Building a superpotential for a sum of two powers, one function at a time

In the continuum in three dimensions, H = −∇² + V(r) (ħ = 1, mass ½), with V(r) = r^(5/2) + 4r. Bound the lowest level E with ℓ = 0 and with ℓ = 1 by factorizing H. Errors are relative to the kinetic energy.

Bounds are rounded outwards (lower ones down, upper ones up). Errors come from the printed numbers, unless stated otherwise.

For ℓ = 0 and any φ(r), let A = d/dr − 1/r + φ. On reduced radial functions H = A†A + L, where L = V + φ′ + 2φ/r − φ², so E ≥ inf L (Barta), as A†A ≥ 0. If the solution of Au = 0 has a finite norm and energy, it gives the upper bound ⟨L⟩. Maximizing inf L is a convex problem. Of 34 candidate terms, each step adds the one that does best and can be rounded and proved in interval arithmetic, with near ties going to the shorter formula. A few of the others, picked by rank, are compared with it, using unrounded and uncertified optima. The tables give each step's bounds, L at a few radii, and the time to round and prove the lower bound. Errors are measured from the middle of the node count's interval.

1. Alone, r/(4 + r²) leaves an error of 16%. Using r/√(4 + r²) instead would make it about the same, and using r e^(−0.25r²) instead would make it 1.3 times as large. With φ = 8.7r/(4 + r²), L = 4r + r^(5/2) + 26.1/(4 + r²) − 93.09r²/(4 + r²)² ≥ 6.49, tightest at r ≈ 0 and 1.0. Here u = r (4 + r²)^(−4.35).
2. Adding r e^(−0.25r²) removes 45% of the error. That gain would be 28% as large with r, 24% with a constant and under 1% with r^(5/4). With φ = 27r/(4 + r²) − 4.52r e^(−0.25r²), L = 4r + r^(5/2) + 81/(4 + r²) − 783r²/(4 + r²)² − 13.56e^(−0.25r²) + 2.26r²e^(−0.25r²) + 244.08r²e^(−0.25r²)/(4 + r²) − 20.4304r²e^(−0.5r²) ≥ 6.69, tightest at r ≈ 0 and 1.1. Here u = r (4 + r²)^(−27/2) exp(−9.04e^(−0.25r²)).
3. Adding r e^(−25r²) removes 46% of the error. That gain would be 98% as large with e^(−5r), 91% with r e^(−5r) and 7.1% with r. With φ = 28r/(4 + r²) − 4.93r e^(−0.25r²) + 0.3r e^(−25r²), φ′ = −28(2 + r)(r − 2)/(4 + r²)² + 2.465(r² − 2)e^(−0.25r²) + (0.3 − 15r²)e^(−25r²) and L ≥ 6.8, tightest at r ≈ 0.26 and 0.81.
4. Adding r/√(4 + r²) removes 47% of the error. That gain would be 95% as large with r. With φ = 18r/(4 + r²) − 3.47r e^(−0.25r²) + 0.3r e^(−25r²) + 2.097r/√(4 + r²), φ′ = −18(2 + r)(r − 2)/(4 + r²)² + 1.735(r² − 2)e^(−0.25r²) + (0.3 − 15r²)e^(−25r²) + 8.388/(4 + r²)^(3/2) and L ≥ 6.861, tightest at r ≈ 0.25, 1.0 and 2.3.
5. Adding r e^(−2r) removes 97% of the error. That gain would be 97% as large with r^(5/4). With φ = 0.2r/(4 + r²) − 1.195r e^(−0.25r²) + 0.005r e^(−25r²) + 5.9388r/√(4 + r²) + 0.4803r e^(−2r), φ′ = −0.2(2 + r)(r − 2)/(4 + r²)² + 0.5975(r² − 2)e^(−0.25r²) + 0.005(1 − 50r²)e^(−25r²) + 23.7552/(4 + r²)^(3/2) + 0.4803(1 − 2r)e^(−2r) and L ≥ 6.9281, tightest at r ≈ 0.28, 0.76 and 1.5.

A validated node count gives 6.9300787 < E < 6.9300788, with a kinetic energy near 2.74.
step | lower | error | upper | error | L(0.1) | L(0.46) | L(0.8) | L(1.2) | L(2) | time
1 | 6.49 | 16% | 7.06 | 4.7% | 6.85 | 7.07 | 6.63 | 6.65 | 11.10 | 30 ms
2 | 6.69 | 8.8% | 6.9331 | 0.11% | 7.02 | 7.21 | 6.82 | 6.73 | 7.02 | 50 ms
3 | 6.8 | 4.7% | 6.9343 | 0.15% | 7.12 | 6.89 | 6.80 | 7.05 | 7.47 | 0.1 s
4 | 6.861 | 2.5% | 6.93019 | 0.0041% | 7.150 | 7.002 | 6.901 | 6.893 | 6.971 | 0.2 s
5 | 6.9281 | 0.072% | 6.930111 | 0.0012% | 6.9336 | 6.9291 | 6.9282 | 6.9296 | 7.031 | 0.3 s

Refitting without one term multiplies the final unrounded error by 1.0 (r/(4 + r²)), 10 (r e^(−0.25r²)), 1.2 (r e^(−25r²)), 56 (r/√(4 + r²)) and 37 (r e^(−2r)).

For ℓ = 1, L = V + φ′ + 4φ/r − φ².

1. Alone, r e^(−0.2r) leaves an error of 6.5%. Using r/√(4 + r²) instead would make it 1.3 times as large, and using r e^(−0.04r²) instead would make it 2.4 times as large. With φ = 2.2r e^(−0.2r), L = 4r + r^(5/2) + 11e^(−0.2r) − 0.44r e^(−0.2r) − 4.84r²e^(−0.4r) ≥ 10.29, tightest at r ≈ 1.2.
2. Adding r e^(−0.25r²) removes 95% of the error. That gain would be 96% as large with r/(4 + r²). With φ = 2.95r e^(−0.2r) − 0.818r e^(−0.25r²), L = 4r + r^(5/2) + 14.75e^(−0.2r) − 0.59r e^(−0.2r) − 8.7025r²e^(−0.4r) − 4.09e^(−0.25r²) + 0.409r²e^(−0.25r²) + 4.8262r²e^(−0.05r(4 + 5r)) − 0.669124r²e^(−0.5r²) ≥ 10.562, tightest at r ≈ 0.89 and 1.7.
3. Adding r removes 15% of the error. That gain would be 111% as large with r/√(0.25 + r²) (a longer formula, which leaves nearly the same error). With φ = 2.76r e^(−0.2r) − 0.74r e^(−0.25r²) + 0.0948r, L = 0.474 + 4r − 0.00898704r² + r^(5/2) + 13.8e^(−0.2r) − 0.552r e^(−0.2r) − 0.523296r²e^(−0.2r) − 7.6176r²e^(−0.4r) − 3.7e^(−0.25r²) + 0.510304r²e^(−0.25r²) + 4.0848r²e^(−0.05r(4 + 5r)) − 0.5476r²e^(−0.5r²) ≥ 10.564, tightest at r ≈ 0.94 and 1.6.

A validated node count gives 10.575036 < E < 10.575037, with a kinetic energy near 4.36.
step | lower | error | upper | error | L(0.3) | L(0.75) | L(1.1) | L(1.5) | L(2) | time
1 | 10.29 | 6.5% | u ∉ L² | – | 11.10 | 10.65 | 10.34 | 10.44 | 11.74 | 20 ms
2 | 10.562 | 0.30% | u ∉ L² | – | 10.658 | 10.568 | 10.568 | 10.570 | 10.607 | 70 ms
3 | 10.564 | 0.25% | 10.57525 | 0.0049% | 10.629 | 10.570 | 10.567 | 10.566 | 10.633 | 0.1 s

At step 2 the dual optimum (uncertified), the lowest-energy distribution that these terms can't rule out, puts probabilities 0.706 and 0.294 at r ≈ 0.921 and 1.68. Its ⟨r⟩ ≈ 1.14 and ⟨V⟩ ≈ 6.23 compare with the true 1.14 and 6.22.

These factorizations alone put the excitation energy between 3.633 and 3.648.